Three bosons on a ring with two barriers

Three bosons (ħ = m = 1) move in the continuum on a ring of circumference 6, with −3 ≤ x ≤ 3, in the potential v(x) = 2χ[−1.5, −0.5] + 0.5χ[0.5, 1.5], where χ is 1 on its interval and 0 elsewhere. They have the Rydberg-dressed repulsion w(r) = 1/[1 + (r/2)⁶] along the chord r = (6/π)|sin(πΔx/6)|. E is the lowest level without flux. What does a flux Φ of half a quantum do?

Bounds, including those on w and one-particle levels, are rounded outwards (lower ones down, upper ones up). Tabulated gaps come from the printed numbers.

The lowest one-particle levels are:
Φ | orbital | free wavenumber | energy to first order in v | certified at least
0 | 1 | 0 | 0 + 0.417 | 0.210
0 | 2, 3 | ±(1/3)π | 0.548 + 0.417 ± 0.248 | 0.734, 1.088
0 | 4, 5 | ±(2/3)π | 2.193 + 0.417 ± 0.124 | 2.454, 2.874
½ | 1, 2 | ±(1/6)π | 0.137 + 0.417 ± 0.287 | 0.234, 0.604
Dropping w gives E ≥ 3 × 0.210 = 0.630, and w ≥ w(6/π) ≥ 0.568 for each of three pairs raises that to 2.334.

A preliminary trial state gives E ≤ 3.25. Bazley's inequality w ≥ P[P(w + c)⁻¹P]⁻¹P − c holds for any projection P and shift c > 0. If P keeps the orbital products with energy under the cutoff 3.25 + 3c, all others stay at or above 3.25, and a finite matrix gives the bound. Projected singly, the pairs in the orbitals (1,1,1), even or odd under exchange, would trade means for harmonic means:
pair | number | ⟨w⟩ | 1/⟨1/(w + 0.7)⟩ − 0.7
(1,1) even | 3 | 0.902 | 0.888
First order is about 0.630 + 3 × 0.902 ≈ 3.336. The cutoff 5.35 keeps 23 states and gives 3.242. The best trial state's main configurations in the first eight orbitals have these uncertified weights.
orbitals | energy | in that matrix's lowest state | in the best trial state
(1,1,1) | 3 × 0.210 = 0.630 | 0.8840 | 0.8845
(1,1,2) | 2 × 0.210 + 0.734 = 1.154 | 0.0503 | 0.0501
(1,1,3) | 2 × 0.210 + 1.088 = 1.508 | 0.0404 | 0.0403
(1,2,2) | 0.210 + 2 × 0.734 = 1.678 | 0.0217 | 0.0215
(1,3,3) | 0.210 + 2 × 1.088 = 2.386 | 0.0023 | 0.0022
(1,2,3) | 0.210 + 0.734 + 1.088 = 2.032 | 0.0007 | 0.0007
(1,3,5) | 0.210 + 1.088 + 2.874 = 4.172 | 0.0002 | 0.0002
all others | – | 0.0004 | 0.0005

Rayleigh–Ritz gives upper bounds, and gaps are relative to w's effect, 2.61.
c | cutoff | states | lower | upper | gap | time
0.7 | 5.35 | 23 | 3.2422 | 3.2442 | 0.077% | 40 ms
2 | 9.25 | 57 | 3.243583 | 3.243673 | 0.0034% | 40 ms
5 | 18.25 | 158 | 3.243614 | 3.243662 | 0.0018% | 60 ms
10 | 33.25 | 380 | 3.243618 | 3.243661 | 0.0016% | 0.10 s
20 | 63.25 | 964 | 3.243618 | 3.243661 | 0.0016% | 0.53 s
So 3.243618 ≤ E ≤ 3.243661. Even without w, the enclosures of the orbital energies would leave a gap of 2.7×10⁻⁵. The trial state has ⟨Σw⟩ ≈ 2.52 and largest natural occupations 2.929, 0.060, 0.010, under 0.001.

The same method encloses the other state.
state | bound without w | main orbitals and weight | lower | upper | minus E
lowest level at Φ = ½ | 0.702 | (1,1,1), 83% | 3.388674 | 3.388699 | [0.145013, 0.145081]
The flux raises the ground state by between 0.145013 and 0.145081.

Other repulsions give:
w | ground state at Φ = 0 | at Φ = ½ | shift
0.1/[1 + (r/2)⁶] | [0.90008, 0.90012] | [0.97984, 0.97987] | [0.07972, 0.07979]
0.25/[1 + (r/2)⁶] | [1.30136, 1.30140] | [1.39216, 1.39218] | [0.09076, 0.09082]
0.5/[1 + (r/2)⁶] | [1.96064, 1.96068] | [2.07088, 2.07091] | [0.11020, 0.11027]
1.5/[1 + (r/2)⁶] | [4.48612, 4.48617] | [4.65068, 4.65072] | [0.16451, 0.16460]